Which solvable potential comes closest to a rounded cone?

In the continuum in three dimensions, H = −∇² + V(r) (ħ = 1, mass ½), with V(r) = 100√(1 + r²). With n radial nodes, bound the levels (n = 0, ℓ = 0), (n = 1, ℓ = 0), (n = 0, ℓ = 2) and (n = 1, ℓ = 1) by pointwise comparison with solvable potentials. Errors, in brackets, are relative to the kinetic energy.

Bounds are rounded outwards (lower ones down, upper ones up). Errors and the gap come from the printed numbers.

Let U be V plus the centrifugal term. If U − W ≥ c everywhere, min–max puts each level above c plus W's level, and U − W ≤ c puts it below. Each c is proved in interval arithmetic, for rounded parameters. Only some of the forms tried are listed. On each side the last is the best, leaving aside any that barely improves on a simpler one. Errors are measured from the middle of the node count's interval.

For n = 0, ℓ = 0, U = 100√(1 + r²), and a validated node count gives 120.3890 < E < 120.3891, with a kinetic energy near 9.83.
- The Coulomb form, W = s(s − 1)/r² − b/r, has the level −b²/(2n + 2s)². With s = 1 and b = 5.2: W = −5.2/r and U − W ≥ 120.66, tightest at r ≈ 0.38. Adding −(5.2/2)² ≈ −6.760 gives E ≥ 113.90 (66%).
- The Pöschl–Teller form, W = α²s(s − 1)/sinh²(αr) − α²b(b + 1) sech²(αr), has the level −α²(b − s − 2n)² if b > s + 2n. With α = 0.54, s = 1 and b = 23.6: W = −169.291296 sech²(0.54r) and U − W ≥ 269.2912, tightest at r = 0. Adding −(0.54·22.6)² ≈ −148.9376 gives E ≥ 120.353 (0.37%).
- From below, the search found no gain from moving s away from 1 in the Coulomb form.
- The oscillator form, W = s(s − 1)/r² + b²r², has the level b(4n + 2s + 1). With s = 1 and b = 6.72: W = 45.1584r² and U − W ≤ 100.52, tightest at r ≈ 0.48. Adding 6.72·3 ≈ 20.160 gives E ≤ 120.68 (3.0%).
- From above, the search found no gain from moving s away from 1 in the oscillator form.
The gap is 3.3%. This is how far the two best curves lie from U:
r | 0.12 | 0.24 | 0.42 | 0.64 | 0.87
probability inside r | 2% | 14% | 49% | 85% | 98%
Pöschl–Teller, below | 0.009 | 0.028 | 0.044 | 0.014 | 0.065
oscillator, above | 0.453 | 0.281 | 0.024 | 0.290 | 2.152

For n = 1, ℓ = 0, U = 100√(1 + r²), and a validated node count gives 145.711 < E < 145.712, with a kinetic energy near 21.3.
- Pöschl–Teller, with α = 0.51, s = 1 and b = 26.4: W = −188.145936 sech²(0.51r) and U − W ≥ 288.004, tightest at r ≈ 0.95. Adding −(0.51·23.4)² ≈ −142.420 gives E ≥ 145.58 (0.62%).
- Oscillator, with s = 1 and b = 6.33: W = 40.0689r² and U − W ≤ 102.47, tightest at r ≈ 0.75. Adding 6.33·7 ≈ 44.31 gives E ≤ 146.8 (5.1%).

For n = 0, ℓ = 2, U = 100√(1 + r²) + 6/r², and a validated node count gives 146.2227 < E < 146.2228, with a kinetic energy near 21.7.
- Coulomb, with s = 3 and b = 26.3: W = 6/r² − 26.3/r and U − W ≥ 159.6, tightest at r ≈ 0.68. Adding −(26.3/6)² ≈ −19.21 gives E ≥ 140.3 (27%).
- Pöschl–Teller, with α = 0.47, s = 2.98 and b = 30.4: W = 1.30339836/sinh²(0.47r) − 210.862304 sech²(0.47r) and U − W ≥ 312.2614, tightest at r ≈ 0.53. Adding −(0.47·27.42)² ≈ −166.0851 gives E ≥ 146.176 (0.22%).
- Oscillator, with s = 3 and b = 6.33: W = 6/r² + 40.0689r² and U − W ≤ 102.462, tightest at r ≈ 0.75. Adding 6.33·7 ≈ 44.310 gives E ≤ 146.78 (2.6%).
- The trigonometric Rosen–Morse form, W = s(s − 1)α²/sin²(αr) − bα cot(αr), has the level −b²/(2n + 2s)² + α²(n + s)² inside a wall at π/α. With α = 1.6, s = 3.84 and b = 23.8: W = 27.918336/sin²(1.6r) − 38.08 cot(1.6r) and U − W ≤ 118.555, tightest at r ≈ 0.48 and 0.91. Adding 6.144² − (23.8/7.68)² ≈ 28.1452 gives E ≤ 146.71 (2.2%).

For n = 1, ℓ = 1, U = 100√(1 + r²) + 2/r², and a validated node count gives 157.856 < E < 157.857, with a kinetic energy near 26.6.
- Coulomb, with s = 2 and b = 26.2: W = 2/r² − 26.2/r and U − W ≥ 159.45, tightest at r ≈ 0.68. Adding −(26.2/6)² ≈ −19.07 gives E ≥ 140.3 (66%).
- Pöschl–Teller, with α = 0.48, s = 1.99 and b = 29.4: W = 0.45391104/sinh²(0.48r) − 205.922304 sech²(0.48r) and U − W ≥ 306.512, tightest at r ≈ 1.0. Adding −(0.48·25.41)² ≈ −148.762 gives E ≥ 157.75 (0.40%).
- Trigonometric Rosen–Morse, with α = 1.7, s = 2.78 and b = 19.1: W = 14.300876/sin²(1.7r) − 32.47 cot(1.7r) and U − W ≤ 124.83, tightest at r ≈ 0.33 and 1.0. Adding 6.426² − (19.1/7.56)² ≈ 34.91 gives E ≤ 159.8 (7.3%).
- Oscillator, with s = 2 and b = 6.17: W = 2/r² + 38.0689r² and U − W ≤ 103.74, tightest at r ≈ 0.85. Adding 6.17·9 ≈ 55.53 gives E ≤ 159.3 (5.4%).

By these comparisons, the step from (n = 1, ℓ = 0) up to (n = 0, ℓ = 2) is between −0.7 and 1.2, which leaves their order open.